Four particles on a line with contact forces, of masses 1, 1, 2 and ∞

In the 1D continuum (ħ = 1), four particles with masses 1, 1, 2 and ∞ have
H = p₁²/2 + p₂²/2 + p₃²/4 − 6δ(x₁₂) − 2δ(x₁₃) − δ(x₁₄) − 2δ(x₂₃) − δ(x₂₄) − 2δ(x₃₄).
E is the bottom of the spectrum, with particle 4 fixed, with no exchange symmetry imposed. Here xᵢⱼ = xᵢ − xⱼ.

Final and intermediate bounds are rounded outwards (lower ones down, upper ones up). Percentage gaps come from the printed bounds.

1. Pairs. If the momentum k is conjugate to a separation x, the lowest level of ak² − gδ(x) is −g²/(4a). A sum of such terms is at least the sum of their minima, and repulsions can be dropped. If each particle splits its kinetic energy equally among its pairs, they get a = 1/3, 1/4, 1/6, 1/4, 1/6, 1/12, and E ≥ −(36/(1/3) + 2·4/(1/4) + 2/(1/6) + 4/(1/12))/4 = −50.

2. Local energy. The kinks of ψ = exp(−(1/3)(9|x₁₂| + 4|x₁₃| + 3|x₁₄| + 4|x₂₃| + 3|x₂₄| + 12|x₃₄|)) cancel every δ. With the particles in a given order, ψ decays along each gap at a rate that sums the coefficients across it. Let Q = Σ (change of rate at a particle)²/(its mass). With rates in units of 1/3, Hψ/ψ = −(1/18)Q. Up to symmetry the orders are
1234: rates 16, 14, 18; Q = 16² + 2² + 4²/2 = 268
1243: rates 16, 14, 20; Q = 16² + 2² + 20²/2 = 460
1324: rates 16, 28, 18; Q = 16² + 12²/2 + 10² = 428
1342: rates 16, 28, 16; Q = 16² + 12²/2 + 16² = 584
1423: rates 16, 28, 20; Q = 16² + 8² + 20²/2 = 520
3124: rates 20, 28, 18; Q = 20²/2 + 8² + 10² = 364
By Barta's inequality the worst order, 1342, gives E ≥ −(1/18)·584 = −292/9 ≥ −32.45.

3. The same ψ as a trial state. An order's weight is its relative multiplicity (1 unless marked) over the product of its rates:
Σ weights = 1/4032 + 1/4480 + 1/8064 + 1/7168 + 1/8960 + 1/10080 = 61/64512 ≤ 0.00094557,
Σ weights·Q = 268/4032 + 460/4480 + 428/8064 + 584/7168 + 520/8960 + 364/10080 ≥ 0.39784,
so E ≤ −(1/18)·0.39784/0.00094557 ≤ −23.37.

Result: −32.45 ≤ E ≤ −23.37. Relative to the trial state's total binding, 23.37, the gaps are 114% (equal shares) and 38.9% (local energy). Orders equivalent to 1342 hold 14.8% of ψ², and those equivalent to 1234, with the largest weight, hold 26.2%.

The same argument bounds each pair of fragments. Their largest Q add up to one of these values, each shown for one split:
234 and 1: 7² + 16²/2 = 177
124 and 3: 12² + 12² = 288
123 and 4: 13² + 13² = 338
34 and 12: 12²/2 + 9² + 9² = 234
24 and 13: 3² + 4² + 4²/2 = 33
So the break-up threshold is at least −(1/18)·338 ≥ −18.78, and the cluster is bound by at least 4.59.

Second case. Four particles with masses 1, 1, 2 and ∞ have
H = p₁²/2 + p₂²/2 + p₃²/4 − 3δ(x₁₂) − 4δ(x₁₃) − δ(x₁₄) − 4δ(x₂₃) − δ(x₂₄).

1. Pairs. If each particle splits its kinetic energy equally among its attractive pairs, they get a = 1/3, 7/24, 1/6, 7/24, 1/6, and E ≥ −(9/(1/3) + 2·16/(7/24) + 2/(1/6))/4 = −1041/28 ≥ −37.18.

2. Local energy. The kinks of ψ = exp(−(1/6)(9|x₁₂| + 16|x₁₃| + 6|x₁₄| + 16|x₂₃| + 6|x₂₄|)) cancel every δ. With rates in units of 1/6, Hψ/ψ = −(1/72)Q. Up to symmetry the orders are
1234: rates 31, 44, 12; Q = 31² + 13² + 32²/2 = 1642
1243: rates 31, 44, 32; Q = 31² + 13² + 32²/2 = 1642
1324: rates 31, 31, 12; Q = 31² + 19² = 1322
1342: rates 31, 31, 31; Q = 31² + 31² = 1922
1423: rates 31, 31, 32; Q = 31² + 1² + 32²/2 = 1474
3124: rates 32, 31, 12; Q = 32²/2 + 1² + 19² = 874
By Barta's inequality the worst order, 1342, gives E ≥ −(1/72)·1922 = −961/36 ≥ −26.70.

3. The same ψ as a trial state.
Σ weights = 1/16368 + 1/43648 + 1/11532 + 1/29791 + 1/30752 + 1/11904 ≤ 0.00032082,
Σ weights·Q = 1642/16368 + 1642/43648 + 1322/11532 + 1922/29791 + 1474/30752 + 874/11904 ≥ 0.43844,
so E ≤ −(1/72)·0.43844/0.00032082 ≤ −18.98.

Result: −26.70 ≤ E ≤ −18.98. Relative to the trial state's total binding, 18.98, the gaps are 95.9% (equal shares) and 40.7% (local energy). Orders equivalent to 1342 hold 10.5% of ψ², and those equivalent to 1324, with the largest weight, hold 27.0%.

The same argument bounds each pair of fragments. Their largest Q add up to one of these values, each shown for one split:
234 and 1: 22² + 16²/2 = 612
124 and 3: 15² + 15² = 450
123 and 4: 25² + 25² = 1250
34 and 12: 9² + 9² = 162
24 and 13: 6² + 16² + 16²/2 = 420
So the break-up threshold is at least −(1/72)·1250 ≥ −17.37, and the cluster is bound by at least 1.61.